Raising a lower bound with T1 and T2 operators, a few at a time: one C–N π bond and one N–O σ bond of formaldonitrone with its N–O bond stretched to 1.45 Å

Formaldonitrone (CH₃NO, SMILES C=[NH+][O-]), with its N–O bond stretched from 1.24 to 1.45 Å. Bond lengths in Å: C–N 1.29. We keep 4 electrons in 4 atom-centred combinations of RHF/def2-SVP orbitals, and freeze the other 20. They are 1 = sp(N→O), 2 = sp(O→N), 3 = p(C), 4 = p(N).

Let a_p and b_p remove an up and a down electron from orbital p, and E_pq = a_p†a_q + b_p†b_q. Then H = Σ h_pq E_pq + ½ Σ (pq|rs) (E_pq E_rs − δ_qr E_ps) is defined by these rounded integrals, with h_pq = h_qp and (pq|rs) = (qp|rs) = (rs|pq). Any others are set to zero. That can drop small repulsion integrals, apart from their mean field, which we add to h. With that and the rounding, this H is only a model of the active space. Energies are in millihartree.
h11 = −2343, h22 = −1620, h33 = −1361, h44 = −2066, h12 = −425, h34 = −134
(11|11) = 910, (11|22) = 505, (11|33) = 330, (11|44) = 697, (22|22) = 938, (22|33) = 245, (22|44) = 384, (33|33) = 580, (33|44) = 352, (44|44) = 728
(12|12) = 14, (13|13) = 2, (14|14) = 70, (23|23) = 3, (24|24) = 2, (34|34) = 6
(11|12) = 21, (11|34) = −18, (22|12) = −4, (22|34) = −20, (33|34) = −2, (44|34) = −9
(13|14) = −5, (14|23) = 3

E₀ is the lowest energy of this finite-basis H for 4 electrons with total spin 0. ⟨H⟩ is linear in the moments γ_pq = ⟨E_pq⟩ and Γ(pq|rs) = ⟨E_pq E_rs⟩ − δ_qr γ_ps, the spin-free one- and two-electron reduced density matrices (RDMs). As H is real, we can take the state to be real, with γ_pq = γ_qp and Γ(pq|rs) = Γ(rs|pq) = Γ(qp|sr). Minimizing ⟨H⟩ over all values of the moments that meet a chosen set of necessary conditions is a semidefinite program, and gives a lower bound (the variational 2-RDM method, or bootstrap).

Our operators are the excitations E_pq, the triplet excitations M_pq = √6 b_p†a_q, the singlet pairs S_pq = b_q a_p + b_p a_q, the triplet pairs T_pq = √6 a_q a_p, the hole pairs S† and T†, and c_p = √2 a_p and c†. The square roots only clear fractions. Averaging a state over all directions of its spin leaves γ and Γ unchanged, so we always do so, for trial states too. Then γ and Γ determine the averages of our operators' products, through ⟨a_p†a_q⟩ = γ_pq/2, ⟨a_p†b_r†b_s a_q⟩ = [2Γ(pq|rs) + Γ(ps|rq)]/6 and ⟨a_p†a_r†a_s a_q⟩ = [Γ(pq|rs) − Γ(ps|rq)]/6, and the same with a and b exchanged.

The N-representability conditions that we impose are:
- Sum rules, two for the number of electrons and one for the total spin: Σ γ_pp = 4, Σ_r Γ(pq|rr) = 3γ_pq and Σ_r Γ(pr|rq) = 0.
- The square O†O has ⟨O†O⟩ ≥ 0 for every real combination O of the operators in a chosen basis, so that their moment matrix ⟨A†B⟩ is positive semidefinite. It has a block for each type of operator, and the constant 1 counts as type E. Complete blocks give the P (S, T), Q (S†, T†) and G (E, M) conditions.

For a cubic operator O, the three-body terms cancel in the anticommutator {O†, O} = O†O + OO†, which we take as its square. So ⟨{O†, O}⟩ ≥ 0 is one more condition on the same moments (Erdahl). Cubic operators in the basis get blocks of their own, with entries ⟨{A†, B}⟩. The blocks Ec and Ma hold the products E_pq c_r (spin 1/2) and M_pq a_r (spin 3/2), and if complete they give the T2 condition. Sc and Ta hold S_pq c_r (spin 1/2) and T_pq a_r (spin 3/2), and give T1. Not all are independent, as S_pq c_r + S_qr c_p + S_rp c_q = 0. As in the T2′ condition, block Ec can also take linear operators L′ and L″, through ⟨(O + L′)†(O + L′) + (O + L″)(O + L″)†⟩ ≥ 0. We still write this as ⟨{O†, O}⟩, counting L′ and L″ among O's terms and marking them, as in c1′ and c1″.

This H is small enough to diagonalize, so we do that first. To make a trial state, we take the main kets of the exact lowest state, and optimize and round their amplitudes. This trial state, which we don't normalize, gives an upper bound. In its kets, pq creates the singlet pair a_p†b_q† + a_q†b_p†, and pp creates a_p†b_p†.
ψ = 200|11 34⟩ + 191|12 34⟩ + 161|12 44⟩ + 152|11 44⟩ + 116|11 33⟩ + 107|22 34⟩ + 106|22 44⟩ + 94|12 33⟩ + 49|22 33⟩ + 13|14 23⟩ − 6|33 44⟩ − 4|11 22⟩
Its energy is U ≈ −5831.746, and its correlation energy, counted from the determinant of its most occupied natural orbitals, is 54. The orbitals hold 1.22, 0.78, 0.85 and 1.15 electrons. By the gap we mean U minus the lower bound, and by a gain or loss a rise or fall of the lower bound. We also use E₀ to judge our progress and decide when to stop.

We start with every linear and quadratic operator in the basis. The bound is then −5833.756.

At each step we look for single operators or small groups that would rule out the current minimizer, and shortlist them, mainly by cheap estimates that use ψ. We try each candidate by solving again, and keep the one that raises the bound most per operator. Those that we show or work through are picked afterwards: the winner, and a sample that favours large gains and violations. Choices are made before rounding, and ties or very near ties are broken arbitrarily. Gains, losses and computed bounds follow from the rounded gaps, so a very small gain or loss shows as zero. Moments, matrix entries, weights and other diagnostics are each rounded from unrounded values, so they can disagree in the last digits, or show as zero when small. Numbers are computed in floating point unless they are called proved. Proved bounds are rounded outwards, and the windows between them come from the printed numbers, as do percentages. By the minimizer we mean the optimal moments, taken near their analytic centre if they aren't unique.

The dual solution is a certificate: it writes ⟨H⟩ as the bound plus nonnegative terms, such as weighted squares. A term's slack is its value in ψ, so the slacks add up to the gap and show where the bound, or ψ, falls short. In a tight certificate, an operator's square can therefore have a large weight only if the operator nearly annihilates ψ. A certificate's split into squares isn't unique, so squares that we quote in different places can come from different splits.

Step 1. The gap is 2.010. We try 22 candidates, and show 11.
Terms with most slack, taking at most one from each block: the square of E23 − 0.92 E32 − 0.9 E41 + 0.88 E14 + … with weight 18 has 0.7; the square of M12 − 0.99 M44 + 0.92 M43 − 0.8 M33 + … with weight 11 has 0.16.
(a) The minimizer has Γ(14|41) = −0.731 (−0.724 in ψ; coefficient 70 in ⟨H⟩, counting every term with this moment) and Γ(12|21) = 0.577 (0.571 in ψ; coefficient 14 in ⟨H⟩). For A = E41c2 and B = E42c1,
⟨{A†, A}⟩ = 2γ44 + Γ(11|22) + 2Γ(14|41) − Γ(22|44) = 0.480
⟨{A†, B}⟩ = −γ44 + Γ(12|21) − Γ(14|41) − Γ(24|42) = 0.577, ⟨{B†, B}⟩ = 2γ44 + Γ(11|22) − Γ(11|44) + 2Γ(24|42) = 0.674
So O = A − 0.8B has ⟨{O†, O}⟩ = −0.012, against 0.0092 in ψ.
Adding E41c2 and E42c1 gains 0.578, though neither helps alone.
(b) The minimizer has Γ(34|43) = 0.670 (0.664 in ψ; coefficient 6 in ⟨H⟩). For A = M33a4 and B = M11a4,
⟨{A†, A}⟩ = 3γ33 − 3Γ(33|33) − Γ(33|44) − 2Γ(34|43) = 0
⟨{A†, B}⟩ = −Γ(11|33) − 2Γ(13|31) = −0.097, ⟨{B†, B}⟩ = 3γ11 − 3Γ(11|11) − Γ(11|44) − 2Γ(14|41) = 1.83
So O = A + 0.05B has ⟨{O†, O}⟩ = −0.0051, against 0.0018 in ψ.
Adding M11a4 and M33a4 gains 0.455, though neither helps alone.
(c) The minimizer has Γ(14|41) = −0.731 (−0.724 in ψ; coefficient 70 in ⟨H⟩) and Γ(12|21) = 0.577 (0.571 in ψ; coefficient 14 in ⟨H⟩). For A = E41c2, B = E42c1 and C = E32c2,
⟨{A†, A}⟩ = 2γ44 + Γ(11|22) + 2Γ(14|41) − Γ(22|44) = 0.480
⟨{A†, B}⟩ = −γ44 + Γ(12|21) − Γ(14|41) − Γ(24|42) = 0.577, ⟨{B†, B}⟩ = 2γ44 + Γ(11|22) − Γ(11|44) + 2Γ(24|42) = 0.674
⟨{A†, C}⟩ = Γ(14|32) = −0.441, ⟨{B†, C}⟩ = −Γ(12|34) − Γ(14|32) = −0.497, ⟨{C†, C}⟩ = γ33 + Γ(22|22) − Γ(22|33) = 0.43
So O = A − 0.6B + 0.3C has ⟨{O†, O}⟩ = −0.017, against 0.0024 in ψ.
Adding E32c2, E41c2 and E42c1 gains 1.136, though none of them helps alone.
Gains from other candidates: E13c4 and E14c3 → 0.413; E13c4, E14c3 and E23c3 → 1.054; E23c4 and E24c3 → 0.395; E31c2 and E32c1 → 0.505; M11a2, M41a3 and M42a4 → 1.049; S12c3 and S13c2 → 0.455; S13c2, S23c1 and S33c4 → 0.856; S13c4, S14c3 and S44c2 → 1.049.
We keep E32c2, E41c2 and E42c1. To see why E41c2 and E42c1 go together, note that (E41c2)†|12 34⟩ = (E42c1)†|12 34⟩ and (E41c2)†|14 23⟩ = −2 (E42c1)†|12 34⟩. In ψ, |12 34⟩ and |14 23⟩ have amplitudes 191 and 13, so they cancel in the adjoint of E41c2 − 0.86 E42c1. Its square averages to 0.0065 in ψ, against 0.50 for E41c2 alone. The new certificate has E42c1 in the square of E41c2 − 0.67 E42c1 + 0.26 E32c2, with weight 96.

In tables, O combines the new operators, and perhaps some already in the basis, so that its square has a negative average at the minimizer.

Step 2. The gap is 0.874. We try 31 candidates, and show 10.
Terms with most slack: the square of E22 + 0.75 E33 + 0.49 E12 − 1.63 + … with weight 328 has 0.20; the square of S11† + 0.94 S12† + 0.32 S22† + 0.15 S44† + … with weight 65 has 0.15; the square of E41c2 − 0.67 E42c1 + 0.26 E32c2 with weight 96 has 0.13.
The off-diagonal moments that lower the minimizer's energy most, relative to ψ, are Γ(14|14) = −0.017 (−0.006 in ψ; coefficient 70 in ⟨H⟩), Γ(13|14) = 0.014 (0.004 in ψ; coefficient −10 in ⟨H⟩), Γ(14|32) = −0.444 (−0.439 in ψ; coefficient 6 in ⟨H⟩) and Γ(23|23) = −0.016 (−0.006 in ψ; coefficient 3 in ⟨H⟩).
The minimizer has Γ(22|44) = 0.927 (0.921 in ψ). For A = M23a4 and B = M41a4,
⟨{A†, A}⟩ = 3γ22 − 2Γ(22|33) − 2Γ(22|44) − Γ(23|32) − Γ(24|42) + Γ(33|44) − Γ(34|43) = −0.0001
⟨{A†, B}⟩ = −2Γ(13|24) − Γ(14|23) = −0.085, ⟨{B†, B}⟩ = 3γ44 − Γ(11|44) − 2Γ(14|41) − 3Γ(44|44) = 2.07
So O = A + 0.04B has ⟨{O†, O}⟩ = −0.0036, against 0.0016 in ψ.
Adding M23a4 and M41a4 gains 0.113, and separately they gain 0.001 and 0.000.
Other candidates:
add | O | ⟨{O†, O}⟩ | in ψ | gain
E13c1 | E41c2 − 0.7 E42c1 + 0.2 E32c2 + 0.04 E13c1 | −0.0022 | 0.0028 | 0.169
E14c2 | E41c2 − 0.7 E42c1 + 0.24 E32c2 + 0.03 E14c2 | −0.0010 | 0.0019 | 0.092
E23c2 | E41c2 − 0.7 E42c1 + 0.2 E32c2 − 0.05 E23c2 | −0.0033 | 0.0028 | 0.191
E24c1 | E41c2 − 0.68 E42c1 + 0.26 E32c2 − 0.02 E24c1 | −0.00064 | 0.0015 | 0.050
M11a4, M31a2 | M31a2 + 0.05 M11a4 | −0.0040 | 0.0022 | 0.113
M12a4, M21a4, M31a2 | M31a2 − 0.1 M12a4 − 0.1 M21a4 | −0.0050 | 0.0018 | 0.164
S13c2, S33c4 | S33c4 − 0.1 S13c2 | −0.0051 | 0.0032 | 0.113
S22c1, S24c3 | S22c1 − 0.1 S24c3 | −0.0043 | 0.0041 | 0.113
S22c4, S23c1, S33c4 | S33c4 − 0.4 S23c1 − 0.2 S22c4 | −0.010 | 0.0030 | 0.160
We keep E23c2, which takes two electrons from sp(O→N) and p(C) and puts one into sp(O→N). The new certificate has E23c2 in the square of E41c2 − 0.67 E42c1 + 0.26 E32c2 − 0.03 E23c2, with weight 95.

Step 3. The gap is 0.683. We try 35 candidates, and show 7.
The minimizer has Γ(12|34) = 0.938 (0.926 in ψ; coefficient 0 in ⟨H⟩) and Γ(11|33) = 1.078 (1.074 in ψ). For A = E32c2, B = E31c1, C = E31c2 and D = E42c1,
⟨{A†, A}⟩ = γ33 + Γ(22|22) − Γ(22|33) = 0.4287
⟨{A†, B}⟩ = Γ(12|12) = 0.3597, ⟨{B†, B}⟩ = γ33 + Γ(11|11) − Γ(11|33) = 0.4237
⟨{A†, C}⟩ = Γ(12|22) + Γ(13|32) = −0.0715, ⟨{B†, C}⟩ = Γ(11|12) − Γ(12|33) − Γ(13|32) = 0.2170, ⟨{C†, C}⟩ = 2γ33 + Γ(11|22) + 2Γ(13|31) − Γ(22|33) = 0.657
⟨{A†, D}⟩ = −Γ(12|34) − Γ(14|32) = −0.4945, ⟨{B†, D}⟩ = Γ(13|42) = −0.4266, ⟨{C†, D}⟩ = −γ34 − Γ(13|41) − Γ(23|42) = 0.000, ⟨{D†, D}⟩ = 2γ44 + Γ(11|22) − Γ(11|44) + 2Γ(24|42) = 0.657
So O = A − 0.8B + 0.38C + 0.22D has ⟨{O†, O}⟩ = −0.0027, against 0.00076 in ψ.
Adding E31c1 and E31c2 gains 0.059, and separately they gain 0.006 and 0.001.
Other candidates:
add | O | ⟨{O†, O}⟩ | in ψ | gain
E22c3 | E41c2 − 0.67 E42c1 + 0.26 E32c2 − 0.05 E23c2 − 0.03 E22c3 | −0.00081 | 0.0010 | 0.065
E43c3 | E41c2 − 0.67 E42c1 + 0.26 E32c2 − 0.03 E23c2 − 0.01 E43c3 | −0.000078 | 0.0010 | 0.008
c3′ | E41c2 − 0.67 E42c1 + 0.26 E32c2 − 0.03 E23c2 − 0.01 c3′ | −0.00013 | 0.0010 | 0.014
c3″ | E41c2 − 0.67 E42c1 + 0.26 E32c2 − 0.03 E23c2 − 0.01 c3″ | −0.00013 | 0.0010 | 0.014
M12a4, M21a4, M31a2 | M31a2 − 0.1 M12a4 − 0.07 M21a4 | −0.0024 | 0.0018 | 0.082
S22c1, S24c3 | S22c1 − 0.05 S24c3 | −0.0019 | 0.00076 | 0.047
We keep E22c3, which takes two electrons from sp(O→N) and p(C) and puts one into sp(O→N).

Step 4. The gap is 0.618. We try 26 candidates, and show 5.
Slack in each block or other part of the certificate, leaving out any that rounds to zero: E 0.38, M 0.05, S 0.03, S† 0.08, T 0.01, T† 0.01, Ec 0.06.
Terms with most slack: the square of E22 + 0.78 E33 + 0.49 E12 − 1.65 + … with weight 316 has 0.20; the square of E41c2 − 0.67 E42c1 + 0.27 E32c2 − 0.04 E23c2 + … with weight 96 has 0.06.
Off the diagonal, the energy is lowered most by Γ(14|14) = −0.0095 (−0.0062 in ψ; coefficient 70 in ⟨H⟩), Γ(13|14) = 0.011 (0.004 in ψ; coefficient −10 in ⟨H⟩), Γ(11|12) = 0.6069 (0.6077 in ψ; coefficient 42 in ⟨H⟩) and Γ(14|32) = −0.443 (−0.439 in ψ; coefficient 6 in ⟨H⟩).
The minimizer has Γ(12|34) = 0.937 (0.926 in ψ; coefficient 0 in ⟨H⟩) and Γ(11|33) = 1.078 (1.074 in ψ). For A = E32c2, B = E31c1, C = E31c2 and D = E42c1,
⟨{A†, A}⟩ = γ33 + Γ(22|22) − Γ(22|33) = 0.4286
⟨{A†, B}⟩ = Γ(12|12) = 0.3596, ⟨{B†, B}⟩ = γ33 + Γ(11|11) − Γ(11|33) = 0.4238
⟨{A†, C}⟩ = Γ(12|22) + Γ(13|32) = −0.0717, ⟨{B†, C}⟩ = Γ(11|12) − Γ(12|33) − Γ(13|32) = 0.2171, ⟨{C†, C}⟩ = 2γ33 + Γ(11|22) + 2Γ(13|31) − Γ(22|33) = 0.657
⟨{A†, D}⟩ = −Γ(12|34) − Γ(14|32) = −0.4943, ⟨{B†, D}⟩ = Γ(13|42) = −0.4263, ⟨{C†, D}⟩ = −γ34 − Γ(13|41) − Γ(23|42) = 0.000, ⟨{D†, D}⟩ = 2γ44 + Γ(11|22) − Γ(11|44) + 2Γ(24|42) = 0.657
So O = A − 0.8B + 0.38C + 0.22D has ⟨{O†, O}⟩ = −0.0028, against 0.00076 in ψ.
Adding E31c1 and E31c2 gains 0.067, and separately they gain 0.005 and 0.000.
Other candidates:
add | O | ⟨{O†, O}⟩ | in ψ | gain
E13c2 | E41c2 − 0.67 E42c1 + 0.26 E32c2 − 0.03 E22c3 − 0.03 E23c2 − 0.02 E13c2 | −0.00023 | 0.0010 | 0.017
M11a4, M12a4, M21a4, M41a2 | M41a2 + 0.4 M12a4 + 0.4 M21a4 + 0.2 M11a4 | −0.0051 | 0.0017 | 0.079
S13c4, S22c1, S24c3, S33c1, S44c1 | S22c1 + S33c1 − 0.8 S44c1 − 0.5 S13c4 + 0.4 S24c3 | −0.025 | 0.0022 | 0.170
S13c4, S22c1, S33c1, S44c1 | S22c1 + 0.5 S33c1 − 0.5 S44c1 − 0.3 S13c4 | −0.010 | 0.0027 | 0.073
We keep S13c4, S22c1, S24c3, S33c1 and S44c1. Note that S33c1|11 33⟩ = S44c1|11 44⟩. These kets have amplitudes 116 and 152 in ψ, so they cancel in S33c1 − 0.76 S44c1. Its square averages to 0.30 in ψ, against 1.3 for S33c1 alone. The new certificate has S44c1 in the square of S33c1 − 0.76 S44c1 + 0.57 S22c1 − 0.46 S13c4 + …, with weight 10, and its cross terms with S44c1 supply −14 of the coefficient −36 of Γ(11|34) in ⟨H⟩.

Step 5. The gap is 0.448. We try 28 candidates, and show 7.
(a) The minimizer has Γ(13|23) = −0.007 (−0.003 in ψ; coefficient 0 in ⟨H⟩). For A = S22c1, B = S14c3, C = S33c2 and D = S44c1,
⟨{A†, A}⟩ = 8 − 4γ11 − 8γ22 + 4Γ(11|22) + 4Γ(22|22) = 0.00191
⟨{A†, B}⟩ = −2Γ(23|24) = −0.0048, ⟨{B†, B}⟩ = 4 − 2γ11 − 2γ33 − 2γ44 + Γ(11|33) + 2Γ(11|44) + 2Γ(14|41) + Γ(33|44) = 0.5893
⟨{A†, C}⟩ = −4Γ(13|23) = 0.0297, ⟨{B†, C}⟩ = −2Γ(12|43) − 2Γ(13|42) = −0.7640, ⟨{C†, C}⟩ = 8 − 4γ22 − 8γ33 + 4Γ(22|33) + 4Γ(33|33) = 1.327
⟨{A†, D}⟩ = 4Γ(24|24) = −0.0180, ⟨{B†, D}⟩ = 2γ34 + 2Γ(13|41) − 2Γ(34|44) = −0.402, ⟨{C†, D}⟩ = 0, ⟨{D†, D}⟩ = 8 − 4γ11 − 8γ44 + 4Γ(11|44) + 4Γ(44|44) = 1.33
So O = A − 0.24B − 0.16C − 0.06D has ⟨{O†, O}⟩ = −0.00068, against 0.00088 in ψ.
Adding S14c3 and S33c2 gains 0.118, and separately they gain 0.020 and 0.036.
(b) The minimizer has Γ(13|24) = 0.0135 (0.0114 in ψ; coefficient 0 in ⟨H⟩) and Γ(22|33) = 0.6296 (0.6329 in ψ). For A = S22c1, B = S24c3 and C = S34c2,
⟨{A†, A}⟩ = 8 − 4γ11 − 8γ22 + 4Γ(11|22) + 4Γ(22|22) = 0.00191
⟨{A†, B}⟩ = 2Γ(13|24) = 0.02695, ⟨{B†, B}⟩ = 4 − 2γ22 − 2γ33 − 2γ44 + Γ(22|33) + 2Γ(22|44) + 2Γ(24|42) + Γ(33|44) = 0.7497
⟨{A†, C}⟩ = −2Γ(13|24) − 2Γ(14|23) = −0.0477, ⟨{B†, C}⟩ = −2 + γ22 + γ33 + γ44 − Γ(22|44) + Γ(23|32) − Γ(24|42) − Γ(33|44) − Γ(34|43) = −1.4115, ⟨{C†, C}⟩ = 4 − 2γ22 − 2γ33 − 2γ44 + Γ(22|33) + Γ(22|44) + 2Γ(33|44) + 2Γ(34|43) = 2.6625
So O = A − 0.87B − 0.44C has ⟨{O†, O}⟩ = −0.00074, against 0.00036 in ψ.
Adding S34c2 gains 0.018.
Gains from other candidates: E21c4, E24c1 and E24c2 → 0.037; S11c2 → 0.022; S11c2, S14c3 and S44c2 → 0.154; S33c2 → 0.036; S33c2 and S44c2 → 0.069.
We keep S14c3 and S33c2. The new certificate has S33c2 in the square of S33c1 − 0.74 S44c1 + 0.56 S24c3 − 0.18 S33c2 + …, with weight 33.

Step 6. The gap is 0.330. We try 26 candidates, and show 6.
Terms with most slack: the square of E22 + 0.81 E12 − 0.59 E11 − 0.69 + … with weight 227 has 0.14; the square of E41c2 − 0.65 E42c1 + 0.3 E32c2 − 0.03 E23c2 + … with weight 97 has 0.06.
(a) The minimizer has Γ(14|32) = −0.443 (−0.439 in ψ; coefficient 6 in ⟨H⟩). For A = S44c2, B = S14c3, C = S33c2 and D = S24c3,
⟨{A†, A}⟩ = 8 − 4γ22 − 8γ44 + 4Γ(22|44) + 4Γ(44|44) = 1.3324
⟨{A†, B}⟩ = 2Γ(14|32) = −0.8863, ⟨{B†, B}⟩ = 4 − 2γ11 − 2γ33 − 2γ44 + Γ(11|33) + 2Γ(11|44) + 2Γ(14|41) + Γ(33|44) = 0.5925
⟨{A†, C}⟩ = 4Γ(34|34) = 1.1804, ⟨{B†, C}⟩ = −2Γ(12|43) − 2Γ(13|42) = −0.7669, ⟨{C†, C}⟩ = 8 − 4γ22 − 8γ33 + 4Γ(22|33) + 4Γ(33|33) = 1.331
⟨{A†, D}⟩ = 2γ34 + 2Γ(23|42) − 2Γ(34|44) = −0.0212, ⟨{B†, D}⟩ = −2γ12 + Γ(12|33) + 2Γ(12|44) + 2Γ(14|42) = 0.0202, ⟨{C†, D}⟩ = 2γ34 − 2Γ(22|34) − 2Γ(23|42) − 2Γ(33|34) = 0.432, ⟨{D†, D}⟩ = 4 − 2γ22 − 2γ33 − 2γ44 + Γ(22|33) + 2Γ(22|44) + 2Γ(24|42) + Γ(33|44) = 0.746
So O = A + 0.8B − 0.5C + 0.3D has ⟨{O†, O}⟩ = −0.0061, against 0.00066 in ψ.
Adding S44c2 gains 0.035.
(b) The minimizer has Γ(14|32) = −0.443 (−0.439 in ψ; coefficient 6 in ⟨H⟩) and Γ(22|33) = 0.6301 (0.6329 in ψ). For A = S24c3, B = S34c2 and C = S33c1,
⟨{A†, A}⟩ = 4 − 2γ22 − 2γ33 − 2γ44 + Γ(22|33) + 2Γ(22|44) + 2Γ(24|42) + Γ(33|44) = 0.7459
⟨{A†, B}⟩ = −2 + γ22 + γ33 + γ44 − Γ(22|44) + Γ(23|32) − Γ(24|42) − Γ(33|44) − Γ(34|43) = −1.40772, ⟨{B†, B}⟩ = 4 − 2γ22 − 2γ33 − 2γ44 + Γ(22|33) + Γ(22|44) + 2Γ(33|44) + 2Γ(34|43) = 2.6621
⟨{A†, C}⟩ = −2Γ(12|34) − 2Γ(14|32) = −0.9759, ⟨{B†, C}⟩ = 2Γ(12|34) = 1.8622, ⟨{C†, C}⟩ = 8 − 4γ11 − 8γ33 + 4Γ(11|33) + 4Γ(33|33) = 1.332
So O = A + 0.72B − 0.28C has ⟨{O†, O}⟩ = −0.0011, against 0.00029 in ψ.
Adding S34c2 gains 0.033.
Gains from other candidates: E41c1 and E42c2 → 0.008; M11a2, M41a3 and M42a4 → 0.009; M31a2 and M33a4 → 0.004; S23c4 → 0.033.
We keep S44c2, which takes three electrons from sp(O→N) and p(N). Note that S14c3|11 34⟩ = −0.5 S44c2|12 44⟩. These kets have amplitudes 200 and 161 in ψ, so they cancel in S14c3 + 0.62 S44c2. Its square averages to 0.0093 in ψ, against 0.59 for S14c3 alone. The new certificate has S44c2 in the square of S44c2 + 0.85 S14c3 − 0.56 S33c2 + 0.45 S24c3 + …, with weight 8.6, and its cross terms with S44c2 supply −15 of the coefficient −18 of Γ(34|44) in ⟨H⟩.

Step 7. The gap is 0.295. We try 23 candidates, and show 6.
Slack by part: E 0.146, M 0.003, S 0.013, S† 0.071, Ec 0.040, Sc 0.022.
(a) The minimizer has Γ(14|14) = −0.0076 (−0.0062 in ψ; coefficient 70 in ⟨H⟩) and Γ(13|14) = 0.0065 (0.0043 in ψ; coefficient −10 in ⟨H⟩). For A = S11c2, B = S33c2, C = S44c2 and D = S24c3,
⟨{A†, A}⟩ = 8 − 8γ11 − 4γ22 + 4Γ(11|11) + 4Γ(11|22) = 0.0012
⟨{A†, B}⟩ = 4Γ(13|13) = −0.0294, ⟨{B†, B}⟩ = 8 − 4γ22 − 8γ33 + 4Γ(22|33) + 4Γ(33|33) = 1.334
⟨{A†, C}⟩ = 4Γ(14|14) = −0.0303, ⟨{B†, C}⟩ = 4Γ(34|34) = 1.1797, ⟨{C†, C}⟩ = 8 − 4γ22 − 8γ44 + 4Γ(22|44) + 4Γ(44|44) = 1.332
⟨{A†, D}⟩ = −2Γ(13|14) = −0.0130, ⟨{B†, D}⟩ = 2γ34 − 2Γ(22|34) − 2Γ(23|42) − 2Γ(33|34) = 0.432, ⟨{C†, D}⟩ = 2γ34 + 2Γ(23|42) − 2Γ(34|44) = −0.023, ⟨{D†, D}⟩ = 4 − 2γ22 − 2γ33 − 2γ44 + Γ(22|33) + 2Γ(22|44) + 2Γ(24|42) + Γ(33|44) = 0.749
So O = A − 0.3B + 0.3C + 0.2D has ⟨{O†, O}⟩ = −0.0016, against 0.00036 in ψ.
Adding S11c2 gains 0.029.
(b) The minimizer has Γ(13|24) = 0.0130 (0.0114 in ψ; coefficient 0 in ⟨H⟩). For A = M31a2 and B = M33a4,
⟨{A†, A}⟩ = 3γ33 + Γ(11|22) − 2Γ(11|33) − Γ(12|21) − Γ(13|31) − 2Γ(22|33) − Γ(23|32) = 0.00082
⟨{A†, B}⟩ = Γ(13|24) − Γ(14|23) = 0.00279, ⟨{B†, B}⟩ = 3γ33 − 3Γ(33|33) − Γ(33|44) − 2Γ(34|43) = 0.0056
So O = A − 0.5B has ⟨{O†, O}⟩ = −0.00057, against 0.00011 in ψ.
Adding M31a2 and M33a4 gains 0.001.
Gains from other candidates: E14c2 and E24c1 → 0.006; E21c4 and E24c1 → 0.011; S23c4 → 0.006; S34c2 → 0.006.
We keep S11c2, which takes three electrons from sp(N→O) and sp(O→N). The new certificate has S11c2 in the square of S11c2 − 0.1 S22c1 + 0.07 S24c3 − 0.07 S33c2 + …, with weight 101.

Step 8. The gap is 0.266. We try 22 candidates, and show 9.
(a) The minimizer has Γ(23|32) = −0.3536 (−0.3551 in ψ; coefficient 3 in ⟨H⟩). For A = M31a2, B = M22a4 and C = M21a3,
⟨{A†, A}⟩ = 3γ33 + Γ(11|22) − 2Γ(11|33) − Γ(12|21) − Γ(13|31) − 2Γ(22|33) − Γ(23|32) = 0.00031
⟨{A†, B}⟩ = Γ(13|24) + 2Γ(14|23) = 0.0306, ⟨{B†, B}⟩ = 3γ22 − 3Γ(22|22) − Γ(22|44) − 2Γ(24|42) = 1.64
⟨{A†, C}⟩ = −3Γ(23|23) = 0.0183, ⟨{B†, C}⟩ = Γ(12|34) − Γ(14|32) = 1.37, ⟨{C†, C}⟩ = 3γ22 − 2Γ(11|22) + Γ(11|33) − Γ(12|21) − Γ(13|31) − 2Γ(22|33) − Γ(23|32) = 1.28
So O = A − 0.06B + 0.05C has ⟨{O†, O}⟩ = −0.00065, against 0.000023 in ψ.
Adding M21a3, M22a4 and M31a2 gains 0.013, though none of them helps alone.
(b) The minimizer has Γ(23|32) = −0.3536 (−0.3551 in ψ; coefficient 3 in ⟨H⟩). For A = M31a2 and B = M33a4,
⟨{A†, A}⟩ = 3γ33 + Γ(11|22) − 2Γ(11|33) − Γ(12|21) − Γ(13|31) − 2Γ(22|33) − Γ(23|32) = 0.00031
⟨{A†, B}⟩ = Γ(13|24) − Γ(14|23) = 0.00206, ⟨{B†, B}⟩ = 3γ33 − 3Γ(33|33) − Γ(33|44) − 2Γ(34|43) = 0.0061
So O = A − 0.3B has ⟨{O†, O}⟩ = −0.00038, against 0.000074 in ψ.
Adding M31a2 and M33a4 gains 0.004, though neither helps alone.
(c) The minimizer has Γ(33|33) = 0.1855 (0.1868 in ψ). For A = S33c4, B = S23c1 and C = S22c4,
⟨{A†, A}⟩ = 8 − 8γ33 − 4γ44 + 4Γ(33|33) + 4Γ(33|44) = 0.0004
⟨{A†, B}⟩ = 2Γ(14|23) = 0.0190, ⟨{B†, B}⟩ = 4 − 2γ11 − 2γ22 − 2γ33 + Γ(11|22) + Γ(11|33) + 2Γ(22|33) + 2Γ(23|32) = 0.498
⟨{A†, C}⟩ = 4Γ(23|23) = −0.0244, ⟨{B†, C}⟩ = 2Γ(14|32) = −0.880, ⟨{C†, C}⟩ = 8 − 8γ22 − 4γ44 + 4Γ(22|22) + 4Γ(22|44) = 1.70
So O = A − 0.15B − 0.06C has ⟨{O†, O}⟩ = −0.00089, against 0.000054 in ψ.
Adding S22c4, S23c1 and S33c4 gains 0.015, though none of them helps alone.
Gains from other candidates: E13c2, E14c2 and c3′ → 0.021; E14c2, E32c1 and c3′ → 0.016; E14c2 and c3′ → 0.013; S11c3, S22c3 and S33c4 → 0.005; S23c4 → 0.011; S34c2 → 0.011.
We keep S23c4, which takes three electrons from sp(O→N), p(C) and p(N). Note that (S23c4)†|11 34⟩ = −0.5 (S33c1)†|12 44⟩. These kets have amplitudes 200 and 161 in ψ, so they cancel in the adjoint of S23c4 + 0.62 S33c1. Its square averages to 0.0093 in ψ, against 0.59 for S23c4 alone. The new certificate has S23c4 in the square of S11c2 − 0.36 S22c1 + 0.34 S23c4 + 0.11 S33c1 + 0.03 S44c2 + …, with weight 77, and its cross terms with S23c4 supply −3.1 of the coefficient −18 of Γ(34|44) in ⟨H⟩.

Step 9. The gap is 0.255. We try 22 candidates, and show 7.
Gains from some candidates: E12c4, E14c2 and E23c1 → 0.009; E12c4, E14c2 and E24c2 → 0.010; E14c2 and c3′ → 0.008; M11a3, M12a4 and M43a4 → 0.024; M12a4, M22a3 and M43a4 → 0.024; S12c3, S22c4 and S33c4 → 0.015; S12c3 and S33c4 → 0.003.
A larger group can help where its members can't. So when progress is slow, we may also add many of a block's operators at once, and repeatedly drop those that the certificate needs least. Of the groups along the way that are small enough for one step (never over 14) and keep over 15% of the gain that the pruning starts with, we take the one that gains most per operator. Blocks that are hardly violated or lack fewer than four operators are left out. A dash means that the operators added gain too little to be worth pruning, or that pruning left no such group. In block Ec the pruning starts from only 64 of the missing operators.
block | lowest eigenvalue if complete | missing operators | gain from all | group left by pruning | its gain | per operator
Ec | −0.0016 | 67 | 0.216 | E11c3, E21c3, E21c4, E22c4, E23c1, E31c1, E31c2, E32c1, E33c4, E34c3, E34c4, E42c2, E43c3, c4′ | 0.091 | 0.0065
Ma | −0.0023 | 24 | 0.092 | M12a3, M12a4, M21a3, M21a4, M22a4, M33a4, M43a4 | 0.079 | 0.011
Sc | −0.0027 | 14 | 0.092 | S11c3, S11c4, S13c2, S14c2, S22c4, S23c1, S24c1 | 0.085 | 0.012
We keep S11c3, S11c4, S13c2, S14c2, S22c4, S23c1 and S24c1.

Step 10. The gap is 0.170. We try 4 candidates, and show 3.
Slack by part: E 0.095, M 0.002, S 0.006, S† 0.051, Sc 0.016.
Terms with most slack: the square of E22 + 0.75 E33 + 0.6 E12 − 1.42 + … with weight 153 has 0.095; the square of S14† + 0.69 S13† + 0.68 S24† + 0.6 S23† with weight 26 has 0.041.
Gains from some candidates: S22c3 → 0.001; S33c4 → 0.004; S44c3 → 0.001.
We again add many operators at once and prune them. In block Ec the pruning starts from only 64 of the missing operators.
block | lowest eigenvalue if complete | missing operators | gain from all | group left by pruning | its gain | per operator
Ec | −0.0016 | 67 | 0.131 | E12c2, E13c3, E22c2, E24c3, E24c4, E33c1, E33c2, E34c2, E41c3, E42c3, E43c2, E44c1, c2′, c1″ | 0.030 | 0.0021
Ma | −0.00038 | 24 | 0.007 | – | – | –
Sc | −0.00050 | 7 | 0.007 | – | – | –
We keep S33c4, which takes three electrons from p(C) and p(N).

With 23 operators added, the bound is −5831.912 and the gap is 0.166. We stop here, after trying two more steps and undoing them, because they gain little per operator. The first one's best candidate, S22c3, would gain only 0.001. Adding many operators at once and pruning them gives no better small group.

Gains from completing one block: Ec → 0.127; Ma → 0.003; Sc → 0.003; Ta → 0.000.
Completing every cubic block would leave a gap of 0.039.

The sum-of-squares certificate for the conditions that we chose, rounded to rational numbers and verified in exact arithmetic, proves E₀ ≥ −5831.913. These are some of its main squares:
weight | operator | slack
139 | S12† + 0.9 S11† + 0.44 S22† + 0.06 S44† + … | 0.006
72 | S34† + S44† + 0.56 S33† + … | 0.005
50 | S22c4 + 0.98 S23c1 − 0.73 S11c4 − 0.63 S14c2 + … | 0.003
45 | S13c4 − 0.92 S14c3 − 0.63 S33c2 + 0.61 S44c2 + … | 0.010
12 | S22c1 + 0.79 S11c2 + 0.44 S24c3 − 0.4 S33c2 + … | 0.002
4.0 | S11c2 + 0.87 S24c3 + 0.53 S33c1 − 0.48 S33c2 + … | 0.001
Note that (S24c3)†|11 34⟩ = −0.5 (S33c1)†|12 44⟩. These kets have amplitudes 200 and 161 in ψ, so they cancel in the adjoint of S24c3 + 0.62 S33c1. Its square averages to 0.050 in ψ, against 0.75 for S24c3 alone.

With the trial state, we have proved −5831.913 ≤ E₀ ≤ −5831.746, a window of 0.167, or 0.31% of ψ's correlation energy. Our earlier diagonalization gave E₀ ≈ −5831.750, so the lower bound is off by 0.163 and the upper by 0.004.